Which of P, Q, G, T1 and T2 are needed: 8 electrons in 6 orbitals of performic acid

Performic acid (CH₂O₃, SMILES O=COO, with its heavy atoms numbered from the left). Bond lengths in Å: C–O3 1.32; O3–O4 1.40. We keep 8 electrons in 6 localized RHF/6-31G* orbitals, and freeze the other 24. Filled in the mean field: 1 = σ(C–O3), 2 = σ(O3–O4), 3 = sp(O4), 4 = p(O3). Empty: 5 = σ*(O3–O4), 6 = σ*(C–O3).

H = Σ h_pq E_pq + ½ Σ (pq|rs)(E_pq E_rs − δ_qr E_ps), where E_pq = a_p†a_q + b_p†b_q, and a and b annihilate up and down electrons. Our bounds are for this finite model, defined by these rounded integrals, with h_pq = h_qp, (pq|rs) = (qp|rs) = (rs|pq) and all others zero. Repulsion integrals under 10 were replaced by their mean field. All energies are in millihartree.
h11 = −4987, h22 = −4890, h33 = −4026, h44 = −4353, h55 = −4081, h66 = −3157, h12 = −270, h13 = 40, h15 = −107, h16 = 654, h23 = −262, h25 = −328, h26 = −11, h35 = 280, h36 = 9, h56 = −12
(11|11) = 900, (11|22) = 540, (11|33) = 283, (11|44) = 677, (11|55) = 518, (11|66) = 723, (22|22) = 764, (22|33) = 536, (22|44) = 569, (22|55) = 714, (22|66) = 454, (33|33) = 905, (33|44) = 309, (33|55) = 595, (33|66) = 259, (44|44) = 734, (44|55) = 548, (44|66) = 563, (55|55) = 726, (55|66) = 441, (66|66) = 669
(12|12) = 35, (14|14) = 78, (15|15) = 29, (16|16) = 168, (23|23) = 35, (24|24) = 30, (25|25) = 221, (26|26) = 18, (35|35) = 61, (45|45) = 24, (46|46) = 28, (56|56) = 19
(11|16) = −104, (11|25) = 166, (11|26) = −19, (11|35) = −42, (11|36) = 13, (11|56) = 11, (22|12) = 53, (22|13) = −11, (22|15) = 39, (22|16) = −114, (22|23) = 42, (22|25) = 25, (22|35) = −67, (33|12) = 16, (33|15) = 21, (33|16) = −35, (33|23) = 16, (33|25) = −182, (33|26) = 16, (33|35) = 11, (33|36) = −34, (44|12) = 16, (44|16) = −146, (44|25) = 174, (44|35) = −47, (44|56) = 23, (55|12) = 35, (55|15) = 28, (55|16) = −119, (55|23) = 28, (55|26) = 15, (55|35) = −48, (55|36) = −11, (55|56) = 11, (66|16) = −25, (66|25) = 128, (66|26) = −17, (66|35) = −33, (66|36) = 13, (66|56) = 13
(12|15) = 30, (12|16) = −18, (12|26) = −12, (12|56) = −18, (14|24) = 18, (14|45) = 14, (14|46) = −28, (15|26) = −14, (15|56) = −19, (16|25) = −68, (16|26) = −18, (16|35) = 14, (16|56) = −13, (23|25) = −20, (23|35) = −42, (24|45) = 25, (25|35) = −10, (25|36) = 13, (25|56) = 14, (26|56) = 16

We want the energy E of the lowest singlet to within 1. In which order should the standard conditions be added, and which make others redundant? The variational 2-RDM (two-electron reduced density matrix) lower bound, or bootstrap, is a semidefinite program. Its unknowns are the one- and two-body moments (expectation values), and it minimizes ⟨H⟩ under conditions that the true state meets. The moments that it finds, the minimizer, need not be those of any state. They can be taken real, and averaged over spin rotations and the changes of orbitals' signs that leave H unchanged. They obey the sum rules ⟨N⟩ = 8, ⟨E_pq N⟩ = 8⟨E_pq⟩ and ⟨S²⟩ = 0, with ⟨b_p†a_q S₊⟩ = 0 since S₊ = Σ a_p†b_p annihilates a singlet. The usual conditions are ⟨O†O⟩ ≥ 0 for every O that removes two electrons (the P condition), adds two (Q) or moves one (G), and each splits into a singlet and a triplet block by the spin of O. We start with Q alone. We leave aside doublet T2, which is by far the largest block. At each step we try several further conditions, and keep the cheapest that meets the target, or else the cheapest that gains at least nine tenths as much as the best.

For orbital 1, say, α1 = a1†a1, β1 = b1†b1, α1′ = 1 − α1, n1 = E11, m1 = 2 − n1, S1 is its spin, and z1, s1 and d1 project on zero, single and double occupation. A configuration lists the number of electrons in each orbital. The upper bound comes from a trial state, here the lowest singlet eigenvector, at −21960.040. Its main configurations, with their weights rounded down, are 222200 97.1%, 202220 1.8%, 022202 0.37%, 112211 0.17%, 211220 0.14%, 220220 0.11%. Numbers are computed in floating point unless they are called proved. Proved bounds are rounded outwards. Unproved energies and gains can be off by 1 in their last digit, as we round them so that they add up. Working uses the printed numbers, an expectation value given without working uses the unrounded moments, and a 0 may be a small number rounded.

Step 1. Q alone gives −22482.327, which leaves a gap of 522.287. We show a few of the moments, rounded, in units of 10⁻³. We mostly pick ones that differ a lot from the trial state's, or that a test below depends on.
moment | meaning | trial state | minimizer
d5 | σ*(O3–O4) doubly occupied | 22 | −933
d6 | σ*(C–O3) doubly occupied | 4 | −977
n5n6 | electrons in σ*(O3–O4) times electrons in σ*(C–O3) | 3 | 1958
S2·S6 | spin correlation of σ(O3–O4) and σ*(C–O3) | 0 | −35
S5·S6 | spin correlation of σ*(O3–O4) and σ*(C–O3) | −1 | −1444
E52 | an electron from σ(O3–O4) to σ*(O3–O4) | −3 | 295
E61E52 | electrons from σ(C–O3) to σ*(C–O3) and from σ(O3–O4) to σ*(O3–O4) | 79 | 488
Against the trial state, the minimizer changes the terms of H that move no electrons by −443.13. Among the others, it saves most on moving an electron from σ(O3–O4) to σ*(O3–O4) (−82.13), then two electrons from σ(C–O3) and σ(O3–O4) to σ*(O3–O4) and σ*(C–O3) (−55.88).

To find the numbered tests, we scan thousands of simple inequalities at the minimizer, and pick a few that it breaks, favouring short ones with a large estimated gain.

(1) This tests a diagonal element of P on σ*(C–O3), with u = a6b6.
⟨u†u⟩ = ⟨α6β6⟩ = −977, which is impossible. The trial state gives 4.3.

Erdahl's T1 condition is ⟨O†O + OO†⟩ ≥ 0 for any sum O of products of three annihilators. The three-body terms cancel. T2 is like T1, but for products of a creator followed by two annihilators. Doublet or quartet limits O to that spin.
A condition's cost is its number of Lagrange multipliers: one for an equation or inequality, and r(r + 1)/2 for each spin block with r rows, which makes 2034 for P, Q and G. Its least eigenvalue is that of its matrix at the current minimizer, in the moments' units, with a row for each distinct product of operators. Its gain is the rise in the bound when we add it and solve again.
condition | cost | least eigenvalue | gain
singlet P | 231 | −982 | 470.900
triplet P | 120 | 0 | 0.000
singlet G | 666 | −1982 | 517.033
triplet G | 666 | −991 | 473.157
doublet T1 | 2485 | −991 | 515.032
quartet T1 | 210 | 0 | 0.000
quartet T2 | 4095 | −991 | 518.446
We keep singlet P, and the gap falls to 51.387.

Step 2.
moment | meaning | trial state | minimizer
z1 | σ(C–O3) empty | 4 | 25
m1n5 | holes in σ(C–O3) times electrons in σ*(O3–O4) | 3 | 88
n5n6 | electrons in σ*(O3–O4) times electrons in σ*(C–O3) | 3 | 83
E52² | a pair from σ(O3–O4) to σ*(O3–O4) | −269 | −305
E61E52 | electrons from σ(C–O3) to σ*(C–O3) and from σ(O3–O4) to σ*(O3–O4) | 79 | 531
With K = n5 + n6 electrons excited, ⟨K(K − 1)⟩/⟨K⟩ would be 1 for double excitations alone. It is 1.02 in the trial state and 2.88 in the minimizer, whose excitations come in larger bunches.

(2) This tests the amplitude for moving a pair from σ(O3–O4) to σ*(O3–O4) with the T2 operators u = b1†a1b6, v = b2†a1b5 and w = a5†a1a2, writing (u,v) for ⟨u†v + vu†⟩.
(u,u) = ⟨α1β1′β6 + α1′β1β6′⟩ = ⟨α1′ − α1′β1′ − α1′β6 + β1′β6⟩ = 22 − 25 − 22 + 22 = −3, which is already impossible
(v,v) = ⟨α1β2′β5 + α1′β2β5′⟩ = ⟨α1′ − α1′β2′ − α1′β5 + β2′β5⟩ = 22 − 17 − 22 + 21 = 4
(w,w) = ⟨α1α2α5′ + α1′α2′α5⟩ = ⟨1 − α1′ − α2′ − α5 + α1′α2′ + α1′α5 + α2′α5⟩ = 1000 − 22 − 21 − 25 + 20 + 22 + 21 = 995
(u,v) = ⟨−b2†b6†b5b1⟩ = 0
(u,w) = ⟨a5†b6†b1a2⟩ = 126
(v,w) = ⟨a5†b5†b2a2⟩ = −153
For O = 6u − 5v − w, (O,O) = 36(−3) + 25(4) + 995 − 60(0) − 12(126) + 10(−153) = −2055, which is impossible. The trial state gives 300.

(3) This tests the amplitude for moving a pair from σ(O3–O4) to σ*(O3–O4) with the G operators u = a2†a5, v = a1†a6 and w = b5†b2.
⟨u†u⟩ = ⟨α2′α5⟩ = 21
⟨v†v⟩ = ⟨α1′α6⟩ = 22
⟨w†w⟩ = ⟨β2β5′⟩ = ⟨1 − β2′ − β5 + β2′β5⟩ = 1000 − 21 − 25 + 21 = 975
⟨u†v⟩ = ⟨−a2†a6†a5a1⟩ = 0
⟨u†w⟩ = ⟨a5†b5†b2a2⟩ = −153
⟨v†w⟩ = ⟨a6†b5†b2a1⟩ = 126
For O = 5u − 4v + w, ⟨O†O⟩ = 25(21) + 16(22) + 975 − 40(0) + 10(−153) − 8(126) = −686, which is impossible. The trial state gives 223.

condition | cost | least eigenvalue | gain
triplet P | 120 | 0.02 | 0.000
singlet G | 666 | −150 | 48.322
triplet G | 666 | −8.0 | 2.349
doublet T1 | 2485 | −61 | 44.132
quartet T1 | 210 | 0 | 0.000
quartet T2 | 4095 | −62 | 48.076
The last addition has cut the gain of triplet G from 473.157 to 2.349. We keep singlet G, and the gap falls to 3.065.

Step 3. The unit is now 10⁻⁴.
moment | meaning | trial state | minimizer
z1 | σ(C–O3) empty | 39 | 53
m1n5 | holes in σ(C–O3) times electrons in σ*(O3–O4) | 33 | 151
n5n6 | electrons in σ*(O3–O4) times electrons in σ*(C–O3) | 26 | 143
E61² | a pair from σ(C–O3) to σ*(C–O3) | −1235 | −1434
E51E62 | electrons from σ(C–O3) to σ*(O3–O4) and from σ(O3–O4) to σ*(C–O3) | −135 | 458
⟨K(K − 1)⟩/⟨K⟩ is 1.45, against 1.02 in the trial state.

(4) The spin of σ(C–O3) can't pair fully with σ(O3–O4) and σ*(C–O3) at once. They have spin j ≤ 1, and its product with a spin ½ is at least −(j + 1)/2. So S1·(S2 + S6) ≥ −s1.
⟨s1 + S1·S2 + S1·S6⟩ = 14 + (−14) + (−18) = −18, which is impossible. The trial state gives 2.5.

(5) This tests the amplitude for moving a pair from σ(O3–O4) to σ*(O3–O4) with the T2 operators u = b5†b1a5, v = b5†a2b6 and w = b2†a5b6.
(u,u) = ⟨β1α5β5′ + β1′α5′β5⟩ = ⟨α5 − β1′α5 + β1′β5 − α5β5⟩ = 232 − 44 + 31 − 225 = −6, which is already impossible
(v,v) = ⟨α2β5′β6 + α2′β5β6′⟩ = ⟨β6 + α2′β5 − α2′β6 − β5β6⟩ = 63 + 195 − 40 − 32 = 186
(w,w) = ⟨β2′α5β6 + β2α5′β6′⟩ = ⟨1 − β2′ − α5 − β6 + β2′α5 + β2′β6 + α5β6⟩ = 10000 − 205 − 232 − 63 + 195 + 27 + 40 = 9762
(u,v) = ⟨−a2†b6†b1a5⟩ = 33
(u,w) = ⟨−b5†b6†b2b1⟩ = 53
(v,w) = ⟨−a5†b5†b2a2⟩ = 1360
For O = 10u − 8v + w, (O,O) = 100(−6) + 64(186) + 9762 − 160(33) + 20(53) − 16(1360) = −4914, which is impossible. The trial state gives 2071.

condition | cost | least eigenvalue | gain
triplet P | 120 | 2.7 | 0.000
triplet G | 666 | −53 | 1.589
doublet T1 | 2485 | −48 | 2.292
quartet T1 | 210 | 0.38 | 0.000
quartet T2 | 4095 | −54 | 2.874
We keep doublet T1, and the gap falls to 0.773.

That meets the target. Have later blocks made earlier ones redundant? We try without each, as long as one of P, Q and G stays whole to keep the moments bounded.
without | cost saved | gap
singlet P | 231 | 0.800
singlet G | 666 | 7.255
doublet T1 | 2485 | 3.065
We drop singlet P, the most costly that the target can spare.

without | cost saved | gap
singlet G | 666 | 7.255
doublet T1 | 2485 | 5.254
The target needs each of these.

T2′ extends T2 by letting each of its two squares add its own single annihilators, on any of the same orbitals, to O.
We are left with singlet Q, triplet Q, singlet G and doublet T1, which cost 3502 and leave 0.800. For comparison, P, Q and G leave 1.476, and all nine blocks leave 0.136. Adding all of T2′ to those, at a cost of 30201, would leave 0.006.

For the conditions that we kept, the Lagrange multipliers write H as a constant plus terms with nonnegative expectation values (a sum-of-squares certificate, too long to print). Rounding them and the trial state, checking in exact arithmetic and rounding the result outwards proves −21960.840 ≤ E ≤ −21960.039.
Evaluating the certificate in the trial state shows where the remaining gap is, rounded so as to add up: 0.146 in singlet Q, 0.023 in triplet Q, 0.181 in singlet G and 0.450 in doublet T1.